Hydrogen in a lens-shaped cavity and an electric field

Hard paraboloids keep an electron to r + z < 2 and r − z < 8, with H = −½∇² − 1/r + 0.05z, in atomic units. Enclose E, the lowest level with L_z = 0, in the 3D continuum.

Bounds are rounded outwards (lower ones down, upper ones up), as are the least and greatest ratios before they are added. Gaps come from the printed numbers.

The cavity runs from z = −4 to 1, so the free atom gives E ≥ −0.5 − 0.2.

With ξ = r + z, η = r − z and ψ = f(ξ)g(η), r(H − ε)ψ/ψ = α(ξ) + β(η) − 1, where
  αf = −ξf″ − f′ + (0.0125ξ² − ½εξ)f,
  βg = −ηg″ − g′ + (−0.0125η² − ½εη)g.
For positive f and g that vanish at the wall, min α + min β ≥ 1 proves E ≥ ε, and max α + max β ≤ 1 proves E ≤ ε, since (H − ε)ψ/ψ then has one sign (Barta). Put ξ = 2t in f and η = 8t in g, with derivatives in t from now on. When a quotient's numerator and denominator are expanded in t^j(1 − t)^(n − j), it is a weighted mean of the ratios of their coefficients.

At ε = −0.17:
  αf = −½t f″ − 0.5f′ + (0.17t + 0.05t²)f, and a finite α needs f″(1) = −f′(1),
  f = (1 − t)(47 − 25t + 7t² − t³) = 47 − 72t + 32t² − 8t³ + t⁴,
  α = (36 − 20.01t + 6.1t² − 0.06t³ + 0.18t⁴ − 0.05t⁵)/(47 − 25t + 7t² − t³),
  with ratios 36/47 ≈ 0.7660, 159.99/210 ≈ 0.7619, 286.06/377 ≈ 0.7588, 258.18/340 ≈ 0.7594, 118.32/154 ≈ 0.7683, 22.16/28 ≈ 0.7914.
  βg = −0.125t g″ − 0.125g′ + (0.68t − 0.8t²)g, and a finite β needs g″(1) = −g′(1),
  g = (1 − t)(7 − 7t + 8t² − 5t³ + t⁴) = 7 − 14t + 15t² − 13t³ + 6t⁴ − t⁵,
  β = (1.75 − 0.99t − 1.485t² + 7.915t³ − 9.8t⁴ + 4.68t⁵ − 0.8t⁶)/(7 − 7t + 8t² − 5t³ + t⁴),
  with ratios 1.75/7 ≈ 0.2500, 9.51/35 ≈ 0.2717, 19.815/78 ≈ 0.2540, 27.075/97 ≈ 0.2791, 21.385/69 ≈ 0.3099, 8.435/26 ≈ 0.3244, 1.27/4 ≈ 0.3175.
Since 0.758 + 0.250 > 1, E ≥ −0.17.

At ε = −0.13:
  αf = −½t f″ − 0.5f′ + (0.13t + 0.05t²)f,
  f = (1 − t)(70 − 36t + 9t² − t³) = 70 − 106t + 45t² − 10t³ + t⁴,
  α = (53 − 27.9t + 6.82t² − 0.63t³ + 0.32t⁴ − 0.05t⁵)/(70 − 36t + 9t² − t³),
  with ratios 53/70 ≈ 0.75714, 237.1/314 ≈ 0.75510, 425.22/565 ≈ 0.75260, 382.43/510 ≈ 0.74986, 172.92/231 ≈ 0.74857, 31.56/42 ≈ 0.75143.
  βg = −0.125t g″ − 0.125g′ + (0.52t − 0.8t²)g,
  g = (1 − t)(10 − 9t + 10t² − 6t³ + t⁴) = 10 − 19t + 19t² − 16t³ + 7t⁴ − t⁵,
  β = (2.375 − 1.925t − 1.805t² + 9.275t³ − 11.12t⁴ + 5.32t⁵ − 0.8t⁶)/(10 − 9t + 10t² − 6t³ + t⁴),
  with ratios 2.375/10 ≈ 0.23750, 12.325/51 ≈ 0.24167, 24.195/115 ≈ 0.21039, 30.305/144 ≈ 0.21045, 22.25/103 ≈ 0.21602, 8.31/39 ≈ 0.21308, 1.32/6 ≈ 0.22000.
Since 0.7572 + 0.2417 < 1, E ≤ −0.13.

Polynomials fitted to flatten α and β do better, and are checked exactly. Numerical solutions guide the fits and each ε. The ranges are taken at ε ≈ E, and gaps are relative to the free level's binding 1/2. Degree 2 gave no enclosure.
degree | range of α | range of β | lower | upper | relative gap | seconds
3 | 0.032 | 0.19 | −0.44 | −0.04 | 0.80 | 0.2
4 | 9.7e-4 | 0.032 | −0.176 | −0.131 | 0.090 | 0.2
6 | 3.5e-6 | 0.0017 | −0.1450 | −0.1433 | 0.0034 | 0.1
8 | 2.9e-10 | 2.0e-5 | −0.144060 | −0.144040 | 4.0e-5 | 0.2
11 | 2.9e-14 | 3.1e-8 | −0.144049848 | −0.144049817 | 6.2e-8 | 0.2
α and β approach the separation constants 0.7580 and 0.2420 (uncertified).

Varying the coefficient of z:
coefficient of z | lower | upper
−0.05 | −0.04766 | −0.04765
0 | −0.09328 | −0.09327
0.05 | −0.14405 | −0.14404
0.1 | −0.20071 | −0.20070
E is concave in that coefficient, so at 0.05 the chords give −1.14 ≤ ⟨z⟩ ≤ −1.01.